Quantum free energy of scalar vibrations on the dual bow-tie lattice with two types of bond at T = 1/8

The infinite dual bow-tie lattice has sites A, B and C in each cell (r₁,r₂). With a bare letter meaning cell 0, the bonds of type 1 are the translates of A–B, A–B(1,0) and A–C(0,−1); those of type 2 are the translates of B–C and B–C(−1,0). Each site has one displacement u, with mass 1. Bonds have energy ½κ(u − u′)², with κ = 3 on type 1 and 1 on type 2. With ħ and Boltzmann's constant 1, bound W, the excess of the quantum over the classical free energy per mode.

Bounds are rounded outwards (lower ones down, upper ones up), and the gaps between them come from the printed numbers.

W is the mean of g = T ln(sinh y/y), y = 4√x, over the eigenvalues x = ω² of D, the matrix of force constants. As a sum of T ln(1 + x/ν²) over Matsubara frequencies ν, g(x) has derivatives of alternating sign. The absolute entries of D map the site weights (7, 6, 3) to (108, 96, 48), at most 16 times as much, so x ≤ 16.

Summing the squares in a row of Dᵏ gives the diagonal of D²ᵏ.
At A, D²: 9² + 3×3² = 108; D⁴: 108² + 2×51² + 42² + 2×9² + 6² + 4×3² = 18864; D⁶: 1404² + 2×768² + 540² + 2×234² + 132² + 4×66² + 4×30² + 2×18² + 4×9² = 3591396.
At B, D²: 8² + 2×3² + 2×1² = 84; D⁴: 84² + 2×51² + 2×13² + 2×10² + 2×9² + 2×3² = 12976; D⁶: 1004² + 2×768² + 2×246² + 2×198² + 2×168² + 2×66² + 2×30² + 2×18² + 2×10² + 4×9² = 2455236.
At C, D²: 5² + 3² + 2×1² = 36; D⁴: 42² + 36² + 2×13² + 2×9² + 6² + 2×3² + 2×1² = 3616; D⁶: 540² + 332² + 2×198² + 2×168² + 132² + 2×66² + 2×30² + 4×18² + 2×10² + 4×9² = 566436.

For k = 0, 1, …, the moments mₖ = ⟨xᵏ⟩ begin 1, 22/3, 76, 2740/3, 35456/3, 159384, 2204356, 31000184. The means of (16 − x)xᵏ begin 26/3, 124/3, 908/3, 8384/3, 89144/3, 345788.

A Gauss, Radau or Lobatto rule replaces the spectrum by a few weighted nodes with the same moments up to order K, fixing none, one or both ends of x's range as nodes. The others are the roots of a polynomial that is orthogonal under the weight which vanishes at those ends. The rule integrates a Hermite interpolant of g, whose remainder has one sign, so rules with a node at 0 give lower bounds and the others upper bounds.
K = 1: Lobatto gives (13/24) g(0) + (11/24) g(16), so W ≥ 0.718.
   Gauss gives g(22/3), so W ≤ 0.970.
K = 2: Radau gives (50/171) g(0) + (121/171) g(114/11), so W ≥ 0.851.
   Radau gives (169/219) g(62/13) + (50/219) g(16) ≈ 0.567 + 0.358, so W ≤ 0.925.
K = 3: Lobatto gives (343/1816) g(0) + 0.6505 g(227/31) + 0.16063 g(16) ≈ 0 + 0.6301 + 0.2517, so W ≥ 0.881.
   Gauss, from the roots of 50x² − 801x + 2074, gives 0.5710 g(3.248) + 0.4290 g(12.77) ≈ 0.324 + 0.587, so W ≤ 0.911.
K = 4: Radau, from the roots of 61x² − 1142x + 4238, gives (749/6357) g(0) + 0.5496 g(5.101) + 0.3326 g(13.62) ≈ 0 + 0.4218 + 0.4730, so W ≥ 0.894.
   Radau, from the roots of 147x² − 1882x + 3842, gives 0.45864 g(2.549) + 0.43463 g(10.25) + 0.10673 g(16) ≈ 0.220 + 0.520 + 0.167, so W ≤ 0.907.
K = 5: Lobatto, from the roots of 13447x² − 215074x + 665706, gives 0.08916 g(0) + 0.49130 g(4.1961) + 0.342903 g(11.7981) + 0.076637 g(16) ≈ 0 + 0.33146 + 0.44689 + 0.12007, so W ≥ 0.8984.
   Gauss, from the roots of 12733x³ − 297526x² + 1832174x − 2453440, gives 0.3293 g(1.852) + 0.4072 g(7.341) + 0.2635 g(14.17) ≈ 0.1258 + 0.3951 + 0.3838, so W ≤ 0.9047.
K = 6: Radau, from the roots of 29920x³ − 788851x² + 5985002x − 11998738, gives 0.06121 g(0) + 0.3913 g(3.170) + 0.3191 g(8.769) + 0.2284 g(14.43) ≈ 0 + 0.2184 + 0.3462 + 0.3363, so W ≥ 0.9009.
   Radau, from the roots of 1424528x³ − 29635949x² + 158243782x − 179078078, gives 0.27117 g(1.5460) + 0.40200 g(6.2517) + 0.276719 g(13.0063) + 0.050114 g(16) ≈ 0.09071 + 0.35203 + 0.38269 + 0.07852, so W ≤ 0.9040.

Gaps are relative to the last row's midpoint, W ≈ 0.903, and some odd K are skipped.
K | W ≥ | W ≤ | gap/W
6 | 0.9009 | 0.9040 | 0.34%
7 | 0.9017 | 0.9035 | 0.20%
8 | 0.90227 | 0.90323 | 0.11%
10 | 0.90260 | 0.90294 | 0.038%
12 | 0.90274 | 0.90287 | 0.014%
14 | 0.902783 | 0.902828 | 0.0050%
16 | 0.902797 | 0.902816 | 0.0021%
18 | 0.9028041 | 0.9028110 | 0.00076%
20 | 0.9028061 | 0.9028090 | 0.00032%
These rules and 20 exact moments took 0.2 s. The Wigner–Kirkwood series begins 22/9 − 608/45 + 280576/1701 − 36306944/14175 ≈ −2407, with growing terms. Over a range of T, K = 8 gives:
T | W ≥ | W ≤
1/2 | 0.484592 | 0.484593
1/4 | 0.710096 | 0.710173
1/8 | 0.90227 | 0.90323
1/16 | 1.0399 | 1.0428
1/32 | 1.1296 | 1.1342

Doubling the mass of every B changes the moments to 1, 6, 160/3, 558, 6244, …, and K = 20 then gives 0.7877403 ≤ W′ ≤ 0.7877413. The reduced isotopic partition-function ratio r per B has ln r = 3(W − W′)/T, so 2.761555 ≤ ln r ≤ 2.761649, where Bigeleisen and Mayer's first-order formula gives 10.7.